Casimir inequalities for a spin-(1, ½, 1) Heisenberg strip with three sites, one triangle and one square per cell

Each cell n ∈ ℤ has spins aₙ, bₙ and cₙ of lengths 1, ½ and 1 (ħ = 1), and

H = Σₙ [aₙ·bₙ + aₙ·cₙ + aₙ·aₙ₊₁ + bₙ·aₙ₊₁ + cₙ·bₙ₊₁].

Bound the ground-state energy per cell, e, in exact rationals by adding angular momenta.

Bounds and percentage ranges are rounded outwards (lower ends down, upper ends up), but a fraction's decimal after ≈ is rounded to the nearest. The gap and percentages come from the printed bounds.

Averaged over n, let x = ⟨aₙ·bₙ⟩, y = ⟨aₙ·cₙ⟩, z = ⟨aₙ·aₙ₊₁⟩, u = ⟨bₙ·aₙ₊₁⟩ and v = ⟨cₙ·bₙ₊₁⟩, so that e = x + y + z + u + v. A block here is two groups of spins, with one coupling inside each and one between them. The pairs in a group of total length A add up to [A(A + 1) − Σs(s + 1)]/2, and groups of lengths A ≥ B have a scalar product in [−B(A + 1), AB]. A block's lowest level is a linear inequality on the means, and a linear program combines these.

Single bonds give x ≥ −1, y ≥ −2, z ≥ −2, u ≥ −1 and v ≥ −1, so e ≥ −1 − 2 − 2 − 1 − 1 = −7.

Blocks of three spins:
- (a₁ + b₁ + a₂)² ≥ 3/4 (spin ½ or more) puts its three pairs' sum at or above (3/4 − 2×2 − 3/4)/2, so x + z + u ≥ −2 (the last optimum had −4).
- c₁·(a₁ + b₂) ≥ −1×(3/2 + 1), so y + v ≥ −5/2 (was −3).
Then e = (x + z + u) + (y + v) ≥ −2 − 5/2 = −9/2 = −4.5. An optimal point is x = −3/4, y = −7/4, z = −1, u = −1/4, v = −3/4. Such blocks of four, five or six gain nothing in x, y, z, u and v alone.

Bring in the uncoupled p = ⟨bₙ·cₙ⟩ and q = ⟨cₙ·aₙ₊₁⟩, which must cancel in the end:
- With b₁ + c₁ + a₂ of length ½, 3/2 or 5/2, 5 a₁·(b₁ + c₁ + a₂) + 2 (b₁·c₁ + b₁·a₂ + c₁·a₂) is at least −5 − 4 = −9, −25/2 − 1 = −27/2 or −35/2 + 4 = −27/2, so 5x + 5y + 5z + 2u + 2p + 2q ≥ −27/2.
- b₂·(c₁ + a₃) ≥ −½×(2 + 1), so u + v ≥ −3/2.
- With b₁ + a₂ of length ½ or 3/2, −3 c₁·(b₁ + a₂) + 2 b₁·a₂ is at least −3/2 − 2 = −7/2 or −9/2 + 1 = −7/2, so 2u − 3p − 3q ≥ −7/2.
Then e = (1/5)(5x + 5y + 5z + 2u + 2p + 2q) + (1/3)(u + v) + (2/15)(2u − 3p − 3q) + (2/3)v ≥ −27/10 − 1/2 − 7/15 − 2/3 = −13/3 ≈ −4.3333. An optimal point is x = −3/8, y = −4/3, z = −9/8, u = −1/2, v = −1, p = 1/3, q = 1/2.

All two-group blocks of up to six among seven consecutive spins (ordered a₁, b₁, c₁, a₂, …), with 18 unknowns, give e ≥ −4.0180 from 17 inequalities, a separate certificate that is not printed. The uncoupled p and q were picked with hindsight, by trying subsets of the means in this program's certificate.

From above, take products of blocks in which two groups at full length are coupled to their least total spin. The projection theorem gives the moments, and a bond between blocks has their product. Periods of 1, 2 and 3 cells were searched.
- Single spins, repeated every two cells: point a₁, b₂, c₂ up and b₁, c₁, a₂ down. Then x = −1/2, y = −1, z = −1, u = 1/2 and v = −1/2, so e ≤ −5/2 = −2.5.
- Pairs, repeated every two cells: couple c₁ with b₂ to total spin ½, pointing down, so that ⟨c₁·b₂⟩ = −1, ⟨cᶻ₁⟩ = −2/3 and ⟨bᶻ₂⟩ = 1/6; likewise c₂ with b₃, pointing up; point a₁ up and a₂ down. Then x = −1/6, y = −2/3, z = −1, u = 1/6 and v = −1, so e ≤ −8/3 ≈ −2.6667.
- Up to five spins, repeated every three cells: couple a₁ + b₂ (spin 3/2) with b₁ + c₁ (spin 3/2) to a singlet, so that, for example, ⟨a₁·c₁⟩ = −5/3, ⟨b₁·b₂⟩ = −5/12 and ⟨a₁·b₁⟩ = −5/6; couple a₂ + b₃ + c₃ (spin 5/2) with c₂ + a₃ (spin 2) to total spin ½, pointing up, so that, for example, ⟨c₂·b₃⟩ = −7/10, ⟨a₂·c₂⟩ = −7/5, ⟨bᶻ₃⟩ = 7/30, ⟨aᶻ₂⟩ = 7/15 and ⟨cᶻ₂⟩ = −1/3. Then x = (−5/6 + 0 − 7/10)/3 = −23/45, y = (−5/3 − 2×7/5)/3 = −67/45, z = (2×0 − 7/5)/3 = −7/15, u = 0 and v = (−5/6 − 7/10 + 0)/3 = −23/45, so e ≤ −134/45 ≈ −2.9778.

Numerically, locally translation-invariant density matrices on 8 spins certify e ≥ −3.677 (0.7 s for the best cluster tried), and a matrix-product state of bond dimension 32 certifies e ≤ −3.615 (2 s). The gap between the rational bounds −4.0180 (from all two-group blocks) and −134/45 is 1.04, about 29% of |e| ≈ 3.615. By the numerical bounds, the rational lower bound's own error is 32 to 39% of that gap.

The matrix-product state has x = −0.4548, y = −1.3999, z = −0.9734, u = 0.0950, v = −0.8827, p = 0.2818 and q = 0.7339 (uncertified). Its excess over −13/3 is the sum of each inequality's slack times its multiplier:

inequality | slack | multiplier | product
5x + 5y + 5z + 2u + 2p + 2q ≥ −27/2 | 1.5809 | 1/5 | 0.3162
u + v ≥ −3/2 | 0.7123 | 1/3 | 0.2374
2u − 3p − 3q ≥ −7/2 | 0.6429 | 2/15 | 0.0857
v ≥ −1 | 0.1173 | 2/3 | 0.0782

These products, from the rounded means, add up to 0.7175.

With coupling J on the v bonds, e = x + y + z + u + Jv. Leaving out the uncoupled pairs, the inequalities above give:

J | optimal x, y, z, u, v | e ≥
0 to 1 | −1/2, −2, −1, −1/2, −1/2 | −4 − (1/2)J
1 to 4 | −1/2, −3/2, −1, −1/2, −1 | −7/2 − J